Consistent marginals for the spin-(1, ½) XX chain with single-ion anisotropy

Each cell n ∈ ℤ has spins aₙ and bₙ of lengths 1 and ½ (ħ = 1), and

H = Σₙ [aˣₙbˣₙ + aʸₙbʸₙ + bˣₙaˣₙ₊₁ + bʸₙaʸₙ₊₁ − (aᶻₙ)²].

Bound the ground-state energy per cell, e, by requiring a cluster's density matrix to look translation invariant.

Gaps and percentages come from the printed, rounded numbers, unless stated otherwise.

On the consecutive sites a₁, b₁, a₂, b₂, a₃ (written a₁…a₃), sharing each term equally among its copies gives

K = (1/2) (aˣ₁bˣ₁ + aʸ₁bʸ₁ + aˣ₂bˣ₂ + aʸ₂bʸ₂ + bˣ₁aˣ₂ + bʸ₁aʸ₂ + bˣ₂aˣ₃ + bʸ₂aʸ₃) − (1/3) [(aᶻ₁)² + (aᶻ₂)² + (aᶻ₃)²],

whose translates add up to H. The lowest sectors of K begin at −1.7689 for total Sᶻ = 0 (26 states), −1.746 for ±1 (22) and −1.767 for ±2 (13). So e ≥ −1.7689 (bounds are verified and rounded outwards). Averaged over translations, the true state has the same reduced density matrix (marginal) on a₁b₁a₂ and a₂b₂a₃, and minimizing ⟨K⟩ under that condition raises the bound to −1.7482. To see what matters, each row below requires one more operator to have the same mean on all its copies in the cluster. Each was picked for its gain and simplicity, from up to 13 tried at that step. Any last rows that gained almost nothing are left out.

operator | copies' means in the previous optimal density matrix | e ≥ | part of the full gain so far | lost if only this row is dropped (from unrounded values)
(aᶻₙ)² | 0.79, 0.59, 0.79 | −1.7493 | 95% | 30%
{bₙ·aₙ, aₙ·aₙ₊₁} (anticommutator) | −1.337, −1.302 | −1.7491 | 96% | 2%
bᶻₙaᶻₙ₊₁ | −0.123, −0.134 | −1.7490 | 96% | 1%
{aₙ·aₙ₊₁, aₙ₊₁·bₙ} (anticommutator) | −1.297, −1.333 | −1.7487 | 98% | 1%

The multipliers of these conditions add terms that cancel between translates. Rounded, they give the certificate

K′ = 0.5 (aˣ₁bˣ₁ + aʸ₁bʸ₁) + 0.5 (aˣ₂bˣ₂ + aʸ₂bʸ₂) + 0.5 (bˣ₁aˣ₂ + bʸ₁aʸ₂) + 0.5 (bˣ₂aˣ₃ + bʸ₂aʸ₃) − 0.25 (aᶻ₁)² − 0.5 (aᶻ₂)² − 0.25 (aᶻ₃)².

The multiplier of {bₙ·aₙ, aₙ·aₙ₊₁} rounds to zero. The multiplier of bᶻₙaᶻₙ₊₁ rounds to zero. The multiplier of {aₙ·aₙ₊₁, aₙ₊₁·bₙ} rounds to zero. The lowest sectors of K′ begin at −1.7494 for total Sᶻ = 0, −1.744 for ±1 and −1.7489 for ±2. So e ≥ −1.7494. The last row's −1.7487 uses the multipliers before rounding, and the full −1.7482 uses all the conditions, in separate certificates.

Matrix-product states of bond dimension χ give e ≤ −1.730 (χ = 2), −1.7356 (χ = 4), −1.7364 (χ = 8) and −1.7365 (χ = 16 to 32). The best product state found has −1.6180, so the correlation energy is about 0.1185. The table's three lower bounds impose no condition, equal means for the terms of H, and equal marginals. The gap from the third to −1.7365 is given relative to the correlation energy.

best cluster tried of each length | states | no condition | terms of H | marginals | gap | time
a₁b₁a₂ | 18 | −1.781 | −1.781 | −1.781 | 38% | 0.02 s
a₁…b₂ | 36 | −1.900 | −1.770 | −1.765 | 24% | 0.04 s
a₁…a₃ | 108 | −1.7689 | −1.7493 | −1.7482 | 9.9% | 0.09 s
a₁…b₃ | 216 | −1.816 | −1.7466 | −1.7421 | 4.7% | 0.1 s
b₁…b₄ | 432 | −1.803 | −1.7465 | −1.7416 | 4.3% | 0.6 s

Hence −1.7416 ≤ e ≤ −1.7365. The lower bound comes from the marginals on b₁…b₄, by a separate certificate that is not printed. On b₁…b₄, operators outside H close 49% of the gap left at −1.7465.

uncertified mean | optimum on 5 spins | on 7 | trial state
aˣₙbˣₙ + aʸₙbʸₙ | −0.537 | −0.529 | −0.521
bˣₙaˣₙ₊₁ + bʸₙaʸₙ₊₁ | −0.537 | −0.529 | −0.521
(aᶻₙ)² | 0.674 | 0.684 | 0.694
{bₙ·aₙ, aₙ·aₙ₊₁} | −1.317 | −1.280 | −1.255
bᶻₙaᶻₙ₊₁ | −0.126 | −0.133 | −0.140
{aₙ·aₙ₊₁, aₙ₊₁·bₙ} | −1.317 | −1.280 | −1.255

The optimum has entropy under 0.01 bits on a₁…a₃ but 1.81 on a₁b₁a₂, a drop that no translation-invariant state can have. On b₁…b₄ the drop is 0.49 bits.

With coefficient g on O = (aᶻₙ)², equal marginals within b₁…b₄ and freshly optimized trial states with χ ≤ 16 give:

g | e ≥ | e ≤ | product state | gap | ⟨O⟩ at the optimum | in the trial state
−0.25 | −1.299 | −1.279 | −1.133 | 14% | 0.498 | 0.519
−0.5 | −1.430 | −1.417 | −1.281 | 9.6% | 0.558 | 0.580
−1 | −1.7416 | −1.7365 | −1.6180 | 4.3% | 0.684 | 0.694
−1.5 | −2.1158 | −2.1105 | −2.0000 | 4.8% | 0.801 | 0.808
−2 | −2.5283 | −2.5252 | −2.4142 | 2.8% | 0.846 | 0.849